Two-electron density-matrix bounds for triplet BeN⁻, (6e, 7o)

The bond length is set to 1.50 Å. H is the Coulomb Hamiltonian of 6 electrons in the 7 natural orbitals of a ³B₂ CASSCF/cc-pVDZ solution, with 3 inner orbitals (3 a₁) kept full. This finite model is defined by its integrals in double precision, and its lower bounds say nothing about the continuum.

Orbitals (C2v labels; main atomic weights):
1 (a₁): σ; N 2p 71%, Be 2s 18%
2 (b₁): π; N 2p 77%, Be 2p 22%
3 (a₁): σ on Be; Be 2s 62%, Be 2p 24%
4 (b₂): π; N 2p 85%, Be 2p 14%
5 (b₁): π*; Be 2p 69%, N 2p 23%
6 (a₁): σ*; Be 2p 48%, Be 2s 13%, non-valence 28%
7 (b₂): π*; Be 2p 74%, N 2p 14%, non-valence 12%

The determinant Φ with occupations |2211000⟩ and unpaired spins up lies at −68.9629 hartree. E is H's lowest triplet eigenvalue, in millihartree (mEh) from there, and −E will be called the correlation energy. How closely does each positivity condition bound E, and what does it forbid?

Energy bounds are rounded outwards (lower ones down, upper ones up). The gaps and percentages that follow come from the printed numbers, and are rounded down where marked ≥.

⟨H⟩ is linear in the one- and two-electron density matrices (the moments), so its minimum under conditions that every state obeys is a lower bound, here certified in interval arithmetic. The minimizing moments are called the optimum. With annihilators a, occupations n = a†a and their total N, ⟨B†B⟩ ≥ 0 for any linear combination B of monomials aa (D), a†a† (Q) or a†a (G). For aaa (T1) or a†aa (T2), the three-electron terms cancel in ⟨B†B + BB†⟩ ≥ 0. With S_z = S = 1, the sum rules are ⟨X(N↑ − 4)⟩ = ⟨X(N↓ − 2)⟩ = ⟨XS₊⟩ = 0 for X = 1 or a†a. They fix 6 ↑↑, 8 ↑↓ and 1 ↓↓ electron pairs, and 3, 15 and 10 hole pairs. The 503 distinct moments fill blocks of these sizes.
operators | A₁ | A₂ | B₁ | B₂
D, Q, ΔS_z = 0 | 17 | 8 | 12 | 12
D, Q, ΔS_z = ±1 | 5 | 4 | 6 | 6
G, ΔS_z = 0 | 34 | 16 | 24 | 24
G, ΔS_z = ±1 | 17 | 8 | 12 | 12
T1, ΔS_z = ±1/2 | 39 | 36 | 36 | 36
T1, ΔS_z = ±3/2 | 7 | 12 | 8 | 8
T2, ΔS_z = ±1/2 | 138 | 108 | 122 | 122
T2, ΔS_z = ±3/2 | 39 | 36 | 36 | 36

H couples Φ by V = 135 mEh to a function with occupations |2011200⟩ that lies Δ = 701 above it, so those two alone reach about Δ/2 − √(V² + Δ²/4) = −25. Full CI (150 ³B₂ functions) gives a state Ψ with the leading weights |2211000⟩ 0.936, |2011200⟩ 0.019, |2110101⟩ 0.012, |1111110⟩ 0.0080, |2111100⟩ 0.0046, |1210011⟩ 0.0041 and occupations 1.968, 1.929, 1.004, 0.982, 0.071, 0.025, 0.022. Another triplet lies only about 3.2 mEh higher, so an optimum may resemble a mixture of states more than Ψ. Ψ proves E ≤ −82.825 and is numerically exact, so a lower bound's gap to that is its own slack. Among cheaper upper bounds, CISD (47 functions) gives −78.5, CISDT (110 functions) gives −79.4 and CISDTQ (145 functions) gives −82.769, with excitations counted by orbital occupations.

In the ladder, Pauli caps each spin orbital at one electron. An eigenvalue is the least value of a condition's mean square over B with coefficients of norm 1, and the last column has those below −10⁻⁵ of the next two conditions, at each optimum.
conditions | E ≥ | gap | gap over −E | seconds | eigenvalues
D | −1725 | 1642.175 | 1983% | 0.2 | Q −2.0, G −6.4
D+Pauli | −1297 | 1214.175 | 1466% | 0.2 | Q −0.98, G −3.6
DQ | −548 | 465.175 | 562% | 0.2 | G −1.0, T1 −0.33
DG | −94.17 | 11.345 | 14% | 0.3 | Q −0.014, T1 −0.016
DQG | −92.32 | 9.495 | 11% | 0.3 | T1 −0.011, T2 −0.014
DQG+T1 | −87.08 | 4.255 | 5.1% | 0.6 | T2 −0.0035
DQG+T2 | −83.257 | 0.432 | 0.52% | 3.4 | T1 −0.00028
DQG+T1+T2 | −83.240 | 0.415 | 0.50% | 3.8 | –

D alone lets orbital 3 [σ on Be] hold 2.96 electrons, and Pauli closes 26% of the D gap.

The D+Pauli optimum violates Q, for example on orbitals 2 [π] and 3 [σ on Be]. For B = a†₂↑a†₃↑, B†B = (1−n₂↑)(1−n₃↑) = 1 − n₂↑ − n₃↑ + n₂↑n₃↑ has the mean 0.001 in Ψ, but −0.736 in that optimum. In all, Q closes 62% of the D+Pauli gap. Imposing this inequality alone gives E ≥ −1290, or 0.9% of the gain from Q. All of Q on these 2 orbitals gives E ≥ −1184, or 15% of that gain.

The DQ optimum violates G, for example on orbitals 2 [π], 3 [σ on Be] and 5 [π*]. Take B₁ = a†₅↑a₃↓ and B₂ = a†₂↑a₃↓.
rounded mean of | Ψ | DQ
B₁†B₁ = n₃↓(1−n₅↑) = n₃↓ − n₃↓n₅↑ | 0.004 | 0.111
B₂†B₂ = (1−n₂↑)n₃↓ = n₃↓ − n₂↑n₃↓ | 0.003 | 0.002
B₁†B₂ = −n₃↓a†₂↑a₅↑ | −0.001 | −0.180
In the last column the cross term's size exceeds the Cauchy–Schwarz limit √(0.111×0.002) = 0.015. For B = B₁ + B₂, ⟨B†B⟩ = 0.111 + 0.002 − 2×0.180 = −0.247, against 0.005 in Ψ. In all, G closes 98% of the DQ gap. Imposing this 2×2 block alone gains next to nothing. All of G on these 3 orbitals gives E ≥ −536, or 2.6% of the gain from G.

The DG optimum violates Q, for example on orbitals 2 [π] and 5 [π*]. For B = a†₂↑a†₅↑, B†B = (1−n₂↑)(1−n₅↑) = 1 − n₂↑ − n₅↑ + n₂↑n₅↑ has the mean 0.0012 in Ψ, but −0.0017 in that optimum. In all, Q closes 16% of the DG gap. Imposing this inequality alone gives E ≥ −94.11, or 3.2% of the gain from Q. All of Q on these 2 orbitals gives E ≥ −94.11, or 3.2% of that gain.

The DQG optimum violates T1, for example on orbitals 4 [π] and 7 [π*]. For B = a₇↑a₄↓a₄↑ (braces are anticommutators), {B†, B} = n₄↑n₄↓n₇↑ + (1−n₄↑)(1−n₄↓)(1−n₇↑) = 1 − n₄↑ − n₄↓ − n₇↑ + n₄↑n₄↓ + n₄↑n₇↑ + n₄↓n₇↑ has the mean 0.002 in Ψ, but −0.004 in that optimum. In all, T1 closes 55% of the DQG gap. Imposing this inequality alone gives E ≥ −92.27, or 1.0% of the gain from T1. All of T1 on these 2 orbitals gives E ≥ −92.19, or 2.5% of that gain.

The DQG optimum violates T2, for example on orbitals 2, 4 [π] and 5, 7 [π*]. Take B₁ = a†₂↓a₇↑a₄↓ and B₂ = a†₅↑a₇↑a₄↑.
rounded mean of | Ψ | DQG
{B₁†, B₁} = (1−n₂↓)n₄↓n₇↑ + n₂↓(1−n₄↓)(1−n₇↑) = n₂↓ − n₂↓n₄↓ − n₂↓n₇↑ + n₄↓n₇↑ | 0.950 | 0.636
{B₂†, B₂} = n₄↑(1−n₅↑)n₇↑ + (1−n₄↑)n₅↑(1−n₇↑) | 0.005 | 0.002
{B₁†, B₂} = [n₇↑ + (1−n₇↑)]a†₄↓a†₅↑a₄↑a₂↓ = a†₄↓a†₅↑a₄↑a₂↓ | −0.045 | −0.068
In the last column the cross term's size exceeds the Cauchy–Schwarz limit √(0.636×0.002) = 0.036. For B = B₁ + 7B₂, ⟨B†B + BB†⟩ = 0.636 + 49×0.002 − 14×0.068 = −0.218, against 0.565 in Ψ. In all, T2 closes 95% of the DQG gap. Imposing this 2×2 block alone gives E ≥ −92.15, or 1.9% of the gain from T2. All of T2 on these 4 orbitals gives E ≥ −90.52, or 20% of that gain.

The DQG+T1 optimum violates T2, for example on orbitals 2, 4 [π], 5 [π*], 6 [σ*] and 7 [π*]. Take B₁ = a†₇↓a₄↑a₂↑, B₂ = a†₄↓a₇↑a₅↑, B₃ = a†₇↓a₇↑a₅↑ and B₄ = a†₆↓a₆↑a₅↑, with {B₁†, B₂} = {B₁†, B₄} = 0.
rounded mean of | Ψ | DQG+T1
{B₁†, B₁} = n₂↑n₄↑(1−n₇↓) + (1−n₂↑)(1−n₄↑)n₇↓ = n₇↓ + n₂↑n₄↑ − n₂↑n₇↓ − n₄↑n₇↓ | 0.95082 | 0.94424
{B₂†, B₂} = (1−n₄↓)n₅↑n₇↑ + n₄↓(1−n₅↑)(1−n₇↑) | 0.00514 | 0.21413
{B₃†, B₃} = n₅↑n₇↑(1−n₇↓) + (1−n₅↑)(1−n₇↑)n₇↓ | 0.00537 | 0.00595
{B₄†, B₄} = n₅↑n₆↑(1−n₆↓) + (1−n₅↑)(1−n₆↑)n₆↓ | 0.00547 | 0.00443
{B₁†, B₃} = [(1−n₇↓) + n₇↓]a†₂↑a†₄↑a₇↑a₅↑ = a†₂↑a†₄↑a₇↑a₅↑ | 0.06344 | 0.06553
{B₂†, B₃} = −[n₅↑n₇↑ − (1−n₅↑)(1−n₇↑)]a†₇↓a₄↓ = (1 − n₅↑ − n₇↑)a†₇↓a₄↓ | −0.00015 | 0.01415
{B₂†, B₄} = −[n₅↑ + (1−n₅↑)]a†₆↓a†₇↑a₆↑a₄↓ = −a†₆↓a†₇↑a₆↑a₄↓ | 0.00049 | 0.00102
{B₃†, B₄} = [n₅↑ + (1−n₅↑)]a†₆↓a†₇↑a₇↓a₆↑ = a†₆↓a†₇↑a₇↓a₆↑ | −0.00096 | −0.00189
For B = B₁ + B₂ − 13B₃ − 5B₄, the last column gives ⟨B†B + BB†⟩ = 0.94424 + 0.21413 + 169×0.00595 + 25×0.00443 − 26×0.06553 − 26×0.01415 − 10×0.00102 − 130×0.00189 = −0.05291, against 0.22500 in Ψ. In all, T2 closes 90% of the DQG+T1 gap. Imposing this 4×4 block alone gains next to nothing. All of T2 on these 5 orbitals gives E ≥ −86.95, or 3.4% of the gain from T2.

The optima's moments, here and above, are uncertified. In this selection, n with no arrow counts both spins, and S is an orbital's spin.
rounded mean of | Ψ | DQG+T1+T2 | DQG+T1 | DQG | DQ
n₁ | 1.968 | 1.967 | 1.962 | 1.955 | 1.447
n₂ | 1.929 | 1.917 | 1.707 | 1.603 | 1.357
n₃ | 1.004 | 1.004 | 1.004 | 1.004 | 0.932
n₄ | 0.982 | 0.993 | 1.196 | 1.293 | 1.279
n₅ | 0.071 | 0.071 | 0.068 | 0.072 | 0.454
n₆ | 0.025 | 0.025 | 0.026 | 0.028 | 0.173
n₇ | 0.022 | 0.023 | 0.037 | 0.045 | 0.358
a†₅↑a†₅↓a₂↓a₂↑ | −0.138 | −0.136 | −0.114 | −0.107 | −0.222
a†₆↑a†₆↓a₁↓a₁↑ | −0.062 | −0.063 | −0.069 | −0.076 | −0.128
a†₇↑a†₇↓a₁↓a₁↑ | −0.017 | −0.018 | −0.022 | −0.028 | 0.008
S₃·S₄ | 0.239 | 0.236 | 0.180 | 0.148 | −0.038
S₂·S₅ | −0.014 | −0.013 | −0.010 | −0.006 | 0.058

So −83.240 ≤ E ≤ −82.825. CISD provably holds at least 78.5/92.32 ≥ 85.0% of the correlation energy by DQG, and 78.5/83.240 ≥ 94.3% by DQG+T1+T2.